Closed-form bounds for a C₂₀H₁₄ hydrocarbon with four hexagons in the Hubbard model

The molecule is C₂₀H₁₄, with the SMILES C=C1C=CC=C2C=C3C=CC4=CC=CC(=C)C4=C3C=C12. Its 20 carbons, numbered in that order, have one π orbital each, and the 23 bonds are 1–2–…–16, 17–18–19–20, 2–20, 6–20, 8–18, 11–17 and 15–17. The Hamiltonian is H = −t Σ hᵢⱼ + U Σ nᵢ↑nᵢ↓, where hᵢⱼ = Σσ (c†ᵢσ cⱼσ + h.c.) hops along a bond. Here t = 1 and U = 4, so energies are in units of t.

We bracket E₀, the lowest energy of this finite lattice model with 20 π electrons, from the bond graph and its spectrum. Working figures are rounded, while bounds come from interval arithmetic.

Bounds are rounded outwards (lower ones down, upper ones up), and working figures to the nearest. Gaps and percentages come from the printed bounds.

The graph is bipartite, with the 10 atoms 1, 3, 5, 7, 9, 11, 13, 15, 18 and 20 on one sublattice and 10 on the other, so by Lieb's theorem the ground state has spin 0. Its adjacency matrix A has no zero eigenvalues, and the eigenvalues are ±x, where y = x² solves y¹⁰ − 23y⁹ + 219y⁸ − … + 1 = 0. So x = 2.5138, 2.2442, 1.8312, 1.5375, 1.4485, 1.2306, 1.0924, 0.8980, 0.5572 and 0.0646. Dropping the repulsion gives E₀ ≥ −2Σx ≥ −26.837.

At half filling the repulsion equals 2Σ(nᵢ − 1)². Give each atom all of its repulsion and half of each hop. Its d neighbours act as one orbital with hopping √d/2, so that star's lowest energy is 1 − √(1 + d). With two of degree 1, 10 of degree 2 and eight of degree 3, E₀ ≥ −2×0.4143 − 10×0.7321 − 8×1.0000 = −16.1496.

Langer and Mattis's bound splits H − 20 by spin, into two copies of Tσ + Σsᵢ(nᵢσ − ½), where Tσ is one spin's hopping and sᵢ = 2nᵢ,−σ − 1 = ±1 is conserved. With s the diagonal matrix of those signs, each is at least −½tr√(A² + 1 − (As + sA)). Changing sign on one sublattice reverses only the last term, so by concavity it can be dropped:
E₀ ≥ 20 − tr√(A² + 1) ≈ 20 − 2(2.7054 + 2.4569 + 2.0865 + 1.8341 + 1.7602 + 1.5857 + 1.4810 + 1.3440 + 1.1448 + 1.0021) = −14.8014, and the certified bound is E₀ ≥ −14.802.

Counting closed walks avoids the eigenvalues. From tr A² = 46, Jensen's inequality gives E₀ ≥ 20 − 20√(23/10 + 1) ≥ −16.332. The graph has 23 bonds, 34 two-bond paths, 49 three-bond paths, eight three-armed stars and four 6-cycles, so tr A⁴ = 2×23 + 4×34 = 182 and tr A⁶ = 2×23 + 12×34 + 6×49 + 12×8 + 12×4 = 892. The Gauss rule with these moments of y = x² has nodes at the roots of 127y² − 789y + 659, 0.9944 and 5.2182, with weights 13.8179 and 6.1821. It can only overestimate √(y + 1), whose fourth derivative is negative, so E₀ ≥ −14.930, which recovers 92% of the 1.530 that Jensen lost.

For upper bounds, let the two spins fill the negative levels of −A with opposite staggered potentials ±Δ. At Δ = 1.5, with ω = √(x² + Δ²), each eigenvalue ±x contributes −x²/ω to the hopping energy and Δ/ω to the total staggered moment.

x | eigenvalues | ω | x²/ω | Δ/ω
2.5138 | 2 | 2.9273 | 2.1587 | 0.5124
2.2442 | 2 | 2.6993 | 1.8658 | 0.5557
1.8312 | 2 | 2.3671 | 1.4166 | 0.6337
1.5375 | 2 | 2.1480 | 1.1005 | 0.6983
1.4485 | 2 | 2.0852 | 1.0062 | 0.7194
1.2306 | 2 | 1.9402 | 0.7805 | 0.7731
1.0924 | 2 | 1.8556 | 0.6431 | 0.8084
0.8980 | 2 | 1.7483 | 0.4613 | 0.8580
0.5572 | 2 | 1.6001 | 0.1940 | 0.9374
0.0646 | 2 | 1.5014 | 0.0028 | 0.9991

The hopping energy is −19.2590, and the moment per atom is m = 0.74955. Each atom's double occupancy is (1 − mᵢ²)/4, and uneven moments only lower the total, so this spin-density wave's repulsion is at most 20(1 − m²) ≈ 8.7635, and E₀ ≤ −10.495. A self-consistent unrestricted determinant reaches −10.566, with |n↑ − n↓| = 0.88 (1, 16), 0.78 (7), 0.77 (3, 5, 9, 10, 12, 14, 19), 0.76 (4, 13), 0.68 (17, 18, 20) and 0.67 (2, 6, 8, 11, 15) on the atoms in brackets.

The free determinant Φ can also be mixed with Σ(nᵢ↑ − ½)(nᵢ↓ − ½)Φ. Φ's bond orders pᵢⱼ = (sign A)ᵢⱼ run from 0.415 on 2–20 to 0.784 on 9–10. Before rounding, they have Σp⁴ = 3.248 over all pairs and Σp³ = 4.953 over bonds. By Wick's theorem the new state has norm² v = (20 + 2×3.248)/16 = 1.656, and lies (26.836 + 2×4.953)/(4v) = 5.547 above Φ. This two-state mixture has about −6.836 + 2.7735 − √(2.7735² + 16v), and gives E₀ ≤ −9.909.

A product of singlets puts the six-electron ground state on the hexagons {2, 3, 4, 5, 6, 20} and {11, 12, 13, 14, 15, 17} (at most −3.6687 each) and the two-electron one on 7–8, 9–10 and 18–19 (2 − √8 = −0.8284 each), and leaves one electron on each of atoms 1 and 16. The other eight bonds average to zero, so E₀ ≤ −9.822.

With the unrestricted determinant, −14.802 ≤ E₀ ≤ −10.566, a gap of 40% of that state's binding energy from separate atoms. Redoing the closed-form constructions at other U, with Δ retuned (to 0, the free determinant, for U ≤ 0.5), gives:

U | E₀ ≥ | ≤ spin-density wave | ≤ two-state mixture | ≤ product of singlets | gap to the best of these
0.5 | −24.603 | −24.336 | −24.409 | −19.847 | 0.79%
1 | −22.676 | −21.838 | −22.120 | −17.886 | 2.5%
2 | −19.440 | −17.066 | −17.846 | −14.527 | 8.9%
8 | −9.638 | −5.608 | 5.276 | −5.512 | 72%
16 | −5.440 | −2.856 | 35.162 | −2.859 | 90%